A spin glass with local fields on the square lattice, repeating every 16 sites

The infinite square lattice consists of the integer points (x, y), with metric R² = x² + y². Spins σ = ±1 have H = −Σ J σσ′ − Σ η σ, with bonds on the pairs at R² = 1. The couplings have periods (4,0) and (0,4). Counting x from 0 along each row, the rows y = 0 to 3 of a cell are abcd, efgh, ijkl, mnop. Two letters name a bond, which may cross into the next cell. Unless listed, J = 1 and η = 0.

Sample 1: J = −1 on ef, gh, ij, mn; η = −1 on j, p; η = 1 on m; η = 2 on l.
Sample 2: J = −1 on ad, ef, fj, gh, im; η = −1 on f; η = −2 on c; η = 2 on h, o.
Sample 3: J = −1 on am, bn, hl, im, jn, ko, mn; η = −1 on k, p; η = 1 on b, f, n, o; η = 2 on c, l.
Sample 4: J = −1 on hl; η = −2 on c, h; η = 2 on i.

Bound each sample's ground-state energy per cell, E₀, over all configurations of the infinite lattice.

Per cell, E = −S + 2W, where S is the sum of the strengths |J| and |η|, and W is that sum over the broken (positive) terms. A loop with a negative product of J, or a path [a…b] with a negative product of J and its two end fields, must break one of these terms. If such loops and paths are weighted so that those through each term add to at most its strength, their total weight is at most W. Those tried here repeat no letter, paths have at most 6 terms, and loops must close in the infinite lattice.

Sample 1 has S = 37. Its shortest candidates have 3 terms ([lp], [mp]), and the best weights give W ≥ 1. Breaking p in every cell (a single letter is a field) would pay for these, but gives abfe no break. Allowing up to 4, 5, 6, 16 terms (7, 15, 41, 1501 candidates) gives 4, 4, 9/2, 9/2.
The certificate puts weight 1 on cdhg, [jkl]; 1/2 on [lp], [mp], abfe, abnm, [lponm]. So E₀ ≥ −37 + 2·(9/2) = −28.
Setting σ = −1 only on b, c, f, g, j, k, n, o breaks ab, cd, kl, op, p, so W = 5 and E₀ ≤ −27. The bounds differ by 10% of the cost 2W, because op, of strength 1, carries only weight 1/2. Other loops and paths, and larger cells of spins, were not tried.

Sample 2 has S = 39. Its shortest candidate has 3 terms ([co]), and the best weights give W ≥ 1. Breaking co in every cell would pay for it, but gives abfe no break. Allowing up to 4, 5 terms (10, 19 candidates) gives 6, 7.
The certificate puts weight 1 on [co], abfe, adpm, cdhg, fgkj, ijnm, [cbno]. So E₀ ≥ −39 + 2·7 = −25.
Setting σ = −1 only on a, b, c, f, g, m breaks ae, bn, cd, co, gk, mn, mp, so W = 7 and E₀ = −25. The shortest loops and paths proved 14% of W. A ground state can break terms with spare strength only at zero density, and here these are eh, ei, hl, il, kl, ko, lp, op, f, h.

Sample 3 has S = 42. Its shortest candidates have 3 terms ([bn], [kl], [lp], [op]), and the best weights give W ≥ 3. Breaking bn, kl, p in every cell would pay for these, but gives adpm no break. Allowing up to 4 terms (24 candidates) gives 7.
The certificate puts weight 1 on [bn], [lp], adpm, ehli, ijnm, [fjk], [lko]. So E₀ ≥ −42 + 2·7 = −28.
Setting σ = −1 only on m breaks bn, hl, jn, ko, mp, k, p, so W = 7 and E₀ = −28. The shortest loops and paths proved 43% of W. Strength is spare on ab, ae, bc, bf, cd, cg, co, dh, ef, fg, gh, gk, no, op, c.

Sample 4 has S = 38. Its shortest candidates have 4 terms ([hei], ehli, ghlk), and the best weights give W ≥ 2. Breaking ei, hl in every cell would pay for these, but gives [cgkli] no break. Allowing up to 6 terms (45 candidates) gives 3.
The certificate puts weight 1 on ghlk, [hei], [conji]. So E₀ ≥ −38 + 2·3 = −32.
Setting σ = −1 on the whole cell breaks hl, i, so W = 3 and E₀ = −32. The shortest loops and paths proved 67% of W. Strength is spare on ab, ad, ae, am, bc, bf, bn, cd, cg, dh, dp, ef, fg, fj, il, im, jk, ko, lp, mn, mp, op, c, h.

All this took 0.2 s, with the cell's loops and paths already listed.